Seven quantum particles joined as a network of 14 bonds: bounds from springs

Seven distinguishable particles of mass 1 move in the three-dimensional continuum at zero total momentum. They are bonded along 12, 14, 15, 17, 24, 27, 34, 35, 36, 45, 46, 56, 57, 67, and H = Σpᵢ²/2mᵢ + Σ_bonds v(r), with ħ = 1. Bound the ground-state energy E for v = −1/r and v = r.

Bounds are rounded outwards (lower ones down, upper ones up), and the constants in their formulas in the safe direction. Percentages come from the printed numbers.

If the kinetic energy is at least Σap², with each p conjugate to its bond, then E is at least the sum of the lowest levels e(a) of ap² + v. The naive split divides each particle's 1/2m equally among its bonds. Any springs kr²/2 on the bonds give a split that wastes nothing: if their ground state has ⟨r²⟩ = (3/2)D on a bond, then a = kD²/2 and p = Σₗ⟨rₗ·r⟩pₗ/⟨r²⟩ (optimized Hall–Post). In the tables D, a and e are rounded down in turn, and sums count each bond of a row. For k = 1 the normal modes' z = ω² solve (z − 5)(z² − 11z + 29)(z³ − 12z² + 44z − 49) = 0, and are 2.14, 3.75, 4.38, 5, 6.11, 6.62, so Σω = ΣD ≈ 12.77.
bonds | naive a | D | a
12 | 1/8 + 1/6 = 7/24 | 0.956946 | 0.457872
14 | 1/8 + 1/10 = 9/40 | 0.881582 | 0.388593
15 | 1/8 + 1/10 = 9/40 | 0.886568 | 0.393001
17 | 1/8 + 1/8 = 1/4 | 0.907539 | 0.411813
24 | 1/6 + 1/10 = 4/15 | 0.953687 | 0.454759
27 | 1/6 + 1/8 = 7/24 | 0.973799 | 0.474142
34 | 1/6 + 1/10 = 4/15 | 0.935782 | 0.437843
35 | 1/6 + 1/10 = 4/15 | 0.932300 | 0.434591
36 | 1/6 + 1/8 = 7/24 | 0.958816 | 0.459664
45 | 1/10 + 1/10 = 1/5 | 0.827942 | 0.342743
46 | 1/10 + 1/8 = 9/40 | 0.877349 | 0.384870
56 | 1/10 + 1/8 = 9/40 | 0.863118 | 0.372486
57 | 1/10 + 1/8 = 9/40 | 0.881582 | 0.388593
67 | 1/8 + 1/8 = 1/4 | 0.935782 | 0.437843

For v = −1/r, scaling gives e(a) = −0.25/a. The best springs obey k ∝ 1/D^(3/2), solved by iteration (0.06 s) and rounded.
bond | naive e | e at k = 1 | tuned k | D | a | e
12 | −0.8572 | −0.5461 | 0.69 | 1.1248 | 0.4364 | −0.5729
14 | −1.1112 | −0.6434 | 0.87 | 0.9650 | 0.4050 | −0.6173
15 | −1.1112 | −0.6362 | 0.88 | 0.9575 | 0.4033 | −0.6199
17 | −1.0000 | −0.6071 | 0.8 | 1.0187 | 0.4150 | −0.6025
24 | −0.9375 | −0.5498 | 0.7 | 1.1128 | 0.4334 | −0.5769
27 | −0.8572 | −0.5273 | 0.66 | 1.1565 | 0.4413 | −0.5666
34 | −0.9375 | −0.5710 | 0.76 | 1.0561 | 0.4238 | −0.5900
35 | −0.9375 | −0.5753 | 0.77 | 1.0453 | 0.4206 | −0.5944
36 | −0.8572 | −0.5439 | 0.72 | 1.0936 | 0.4305 | −0.5808
45 | −1.2500 | −0.7295 | 1 | 0.8780 | 0.3854 | −0.6487
46 | −1.1112 | −0.6496 | 0.88 | 0.9549 | 0.4012 | −0.6232
56 | −1.1112 | −0.6712 | 0.92 | 0.9287 | 0.3967 | −0.6302
57 | −1.1112 | −0.6434 | 0.87 | 0.9643 | 0.4044 | −0.6182
67 | −1.0000 | −0.5710 | 0.77 | 1.0465 | 0.4216 | −0.5930
Summing over bonds gives E ≥ −14.1901 (naive), −8.4648 (k = 1) and −8.4346 (tuned k). Parabolas α + 0.191 kr²/2 that touch v lie above it, so envelope theory gives Σα + (3/2)Σω ≤ −11.2394 + 17.1425 × √0.191, and E ≤ −3.7475. A Gaussian with variances sD has ⟨H⟩ ≤ 4.2857/s − 11.076/√s, so E ≤ −7.1562 at s = 0.599. Write it as exp(−ρ²/4s). Any function of this hyperradius ρ sees at most −0.95238∇² − 45.001/ρ in 18 dimensions, the operator that reproduces those terms, so E ≤ −7.3576.
Thus −8.4346 ≤ E ≤ −7.3576. Relative to the best upper bound, the three splits fall short by 93%, 15% and 15%, and the envelope misses by 49%. Tuning the springs closes 3% of the gap left at k = 1.

For v = r, scaling gives e(a) ≥ 2.3381 a^(1/3). The best springs obey k ∝ 1/√D, solved by iteration (0.06 s) and rounded.
bond | naive e | e at k = 1 | tuned k | D | a | e
12 | 1.550 | 1.80209 | 0.92 | 0.993023 | 0.453603 | 1.79647
14 | 1.422 | 1.70619 | 0.97 | 0.901147 | 0.393851 | 1.71385
15 | 1.422 | 1.71261 | 0.96 | 0.904574 | 0.392761 | 1.71227
17 | 1.472 | 1.73952 | 0.95 | 0.933035 | 0.413513 | 1.74191
24 | 1.504 | 1.79800 | 0.92 | 0.988444 | 0.449429 | 1.79094
27 | 1.550 | 1.82319 | 0.91 | 1.013251 | 0.467138 | 1.81417
34 | 1.504 | 1.77542 | 0.93 | 0.965037 | 0.433052 | 1.76892
35 | 1.504 | 1.77101 | 0.94 | 0.959032 | 0.432278 | 1.76787
36 | 1.550 | 1.80444 | 0.92 | 0.991422 | 0.452142 | 1.79454
45 | 1.367 | 1.63626 | 1 | 0.840458 | 0.353184 | 1.65271
46 | 1.422 | 1.70072 | 0.97 | 0.896487 | 0.389789 | 1.70794
56 | 1.422 | 1.68228 | 0.98 | 0.879488 | 0.379014 | 1.69205
57 | 1.422 | 1.70619 | 0.97 | 0.901008 | 0.393730 | 1.71367
67 | 1.472 | 1.77542 | 0.93 | 0.963315 | 0.431508 | 1.76682
Summing over bonds gives E ≥ 20.583 (naive), 24.43334 (k = 1) and 24.43413 (tuned k). Parabolas α + 0.857 kr²/2 that touch v lie above it, so envelope theory gives Σα + (3/2)Σω ≤ 8.625 + 18.641 × √0.857, and E ≤ 25.882. A Gaussian with variances sD has ⟨H⟩ ≤ 4.6601/s + 21.628 √s, so E ≤ 24.505 at s = 0.571. Functions of its hyperradius see at most −1.0356∇² + 5.1691 ρ in 18 dimensions, so E ≤ 24.490.
Thus 24.43413 ≤ E ≤ 24.490. Relative to the best upper bound, the three splits fall short by 16%, 0.23% and 0.23%, and the envelope misses by 5.7%. Tuning the springs closes 1% of the gap left at k = 1.